Delsarte–Yudin and Cohn–Woo three-point bounds for 63 particles on the sphere S⁷ with the logarithmic repulsion −ln r

N = 63 classical particles lie on the unit sphere in ℝ⁸, and r is the chord between two. The energy E sums −ln r over all 1953 pairs, and E₀ is its minimum.

Bounds are rounded outwards (lower ones down, upper ones up). The percentages that pairs and triples leave or close come from the printed bounds.

With t = x·y = 1 − r²/2, a pair has f(t) = −½ ln(2 − 2t). The zonal polynomials of S⁷ are P₁ = t, P₂ = (8t² − 1)/7, P₃ = (10t³ − 3t)/7, P₄ = (40t⁴ − 20t² + 1)/21, P₅ = (56t⁵ − 40t³ + 5t)/21, … By the addition theorem, each structure factor S_k = 1 + (2/63) Σ_pairs P_k(t) is a sum of squares. For h = Σ c_k P_k,
E = 1984.5 c₀ − 31.5 h(1) + Σ_pairs (f − h) + 31.5 Σ_(k≥1) c_k S_k,
so E₀ ≥ 1984.5 c₀ − 31.5 h(1) if h ≤ f and c₁, c₂, … ≥ 0.

Where should h touch f? The uniform moments are ⟨t^j⟩ = 0, 1/8, 0, 3/80, 0, … If S₁ to S_m vanished, a particle's 62 partners would have Σ t^j = 63⟨t^j⟩ − 1 = −1, 55/8, −1, 109/80, −1, … up to j = m. Rule m, the Gauss or Radau quadrature for these sums, puts w partners at each root t of a polynomial. As f's derivatives are nonnegative, its Hermite interpolant there is an h ≤ f. Each has c_k ≥ 0, and proves E₀ ≥ 31.5 Σ w f. The last column is the rule's own 1 + Σ w P_(m+1)(t), which no real configuration can make negative. All entries are calculated from the unrounded t and w.
m | polynomial | t (w) | f(t) | lower bound | S_(m+1)
1 | 62t + 1 | −0.016 (62) | −0.3546 | −692.5 | −7.8
2 | (t + 1)(488t − 47) | −1 (6.36), 0.096 (55.64) | −0.6931, −0.2959 | −657.6 | −7.6
3 | 432t² + 56t − 47 | −0.401 (26.51), 0.271 (35.49) | −0.5152, −0.1883 | −640.70 | −0.92
4 | (t + 1)(470t² + 18t − 47) | −1 (0.74), −0.336 (29.19), 0.298 (32.07) | −0.6931, −0.4914, −0.1699 | −639.624 | 0.56
At m = 5, 190t³ + 280t² − t − 28 has a root outside (−1, 1). Rule 4 has S₆ = 3.2, S₇ = 0.043, S₈ = 0.96, S₉ = 0.37, S₁₀ = 2.0, and nothing negative up to k = 18, so by duality those degrees add nothing.

For an explicit h of degree 4, round the nodes to −1, −0.3, −0.3, 0.3, 0.3 (doubled where h is tangent). Calculated unrounded and shown to 6 decimals, f's divided differences are
order 0: −0.693147, −0.477756, −0.477756, −0.168236, −0.168236
order 1: 0.307702, 0.384615, 0.515866, 0.714286
order 2: 0.109876, 0.218751, 0.3307
order 3: 0.08375, 0.186581
order 4: 0.079101
h = −0.693147 + 0.307702(t + 1) + 0.109876(t + 1)(t + 0.3) + 0.08375(t + 1)(t + 0.3)² + 0.079101(t + 1)(t + 0.3)²(t − 0.3)
= −0.34708 + 0.499074t + 0.260487t² + 0.186581t³ + 0.079101t⁴
= −0.311553 + 0.555048 P₁ + 0.262533 P₂ + 0.130607 P₃ + 0.041528 P₄.
Here f − h = (t + 1)(t + 0.3)²(t − 0.3)² f⁽⁵⁾(ξ)/120 ≥ 0, h(1) = 0.67816 and E₀ ≥ −639.64.

Could real particles follow rule 4? Call its shells A, B, C. The polynomials ℓ_a = Σ ℓ_ak P_k that are 1 on shell a and 0 on the others are 0.029 + 0.0444 P₁ + 1.0154 P₂, 0.4104 − 1.6693 P₁ − 2.0796 P₂, 0.5606 + 1.6248 P₁ + 1.0642 P₂. Sums of their products would be uniform averages, so a pair in shell c, at t, would carry 63 Σ ℓ_ak ℓ_bk P_k(t)/n_k − ℓ_a(1)δ_bc − ℓ_b(1)δ_ac triangles with the other sides a and b, where n_k = 1, 8, 35 counts harmonics. The table uses the unrounded t and ℓ, and takes each triangle on one of its sides.
ab on c | Gram determinant | count
AA on A | −4 | −0.284
AB on A | −1.785 | 0.872
AC on A | −0.493 | −0.849
BB on A | −0.451 | −3.55
BC on A | −0.001 | 31.869
CC on A | −0.354 | 1.049
BB on B | 0.586 | 9.806
BC on B | 0.753 | 18.475
CC on B | 0.65 | 12.788
CC on C | 0.787 | 19.405
The count is negative for AA on A, AC on A and BB on A. The count is positive, although a negative determinant forbids the triangle, for AB on A, BC on A and CC on A.

For three distinct particles x, y, z let u = x·y, v = x·z, p = y·z − uv and q = (1 − u²)(1 − v²). The zonal polynomials of the azimuths about x become Q₀ = 1, Q₁ = p, Q₂ = (7p² − q)/6, Q₃ = (3p³ − pq)/2, Q₄ = (33p⁴ − 18p²q + q²)/16, Q₅ = (143p⁵ − 110p³q + 15pq²)/48, … Averaged over triples, M_k[i, j] = 61⟨u^i v^j Q_k⟩ + ⟨u^(i+j) (1 − u²)^k⟩ is positive semidefinite, by the same addition theorem, and the Gram determinant requires q ≥ p². A semidefinite program adds this up to total degree D, and interval arithmetic verifies its bound.
D | moments | nearest shells t (w) with w > 0.06, uncertified | lower bound | seconds
8 | 40 | −1 (0.6), −0.91 (0.2), −0.33 (29.2), 0.3 (32) | −639.576 | 0.4
10 | 66 | −1 (0.5), −0.86 (0.5), −0.34 (27.1), −0.18 (2.3), 0.3 (31.5) | −639.521 | 0.5
12 | 101 | …, −0.78 (0.2), −0.56 (2.2), −0.31 (27.4), 0.14 (1.3), 0.31 (30.3) | −639.489 | 7.6
14 | 146 | …, −0.59 (1.7), −0.32 (26.7), −0.14 (1.3), 0.16 (2.3), 0.31 (29.3) | −639.466 | 7.7
16 | 203 | …, −0.44 (1.7), −0.31 (26.4), 0.12 (0.7), 0.23 (4.4), 0.31 (26.6) | −639.464 | 24

The best of 1000 numerical descents has, numerically, 16 kinds of site, with t from −0.992 to 0.435. Its verified energy gives −639.464 ≤ E₀ ≤ −639.137. Random positions average −602.18, so the correlation energy (the amount that the upper bound saves) is 36.96. Pairs alone leave 1.3% of the correlation energy. Triples close 9.9% of that at D = 8, 21.1% at D = 10, 27.7% at D = 12, 32.4% at D = 14 and 32.9% at D = 16, leaving 0.88%.

At D = 10 the gain over pairs (uncertified) falls to 88% without M₀, 16% without M₁, 37% without M₂ and 29% without M₃. It stays above 95% without any one of q ≥ p², M₄ and M₅. At D = 16, S₁ to S₆ are 0, 0.00024, 0, 0.049, 0.65, 2.9 in the relaxed optimum (where 0 means under 10⁻⁴) and 0, 0.0015, 0.0058, 0.17, 0.64, 2.7 in the trial. On the trial, the certificate's slack comes from M₃ (32%), penalized triangles (29%), M₂ (21%), M₄ (8%), M₁ (8%) and smaller terms (2%). No pair's slack can exceed the gap, so interval bounds on it show that a ground state has every r ≥ 0.17.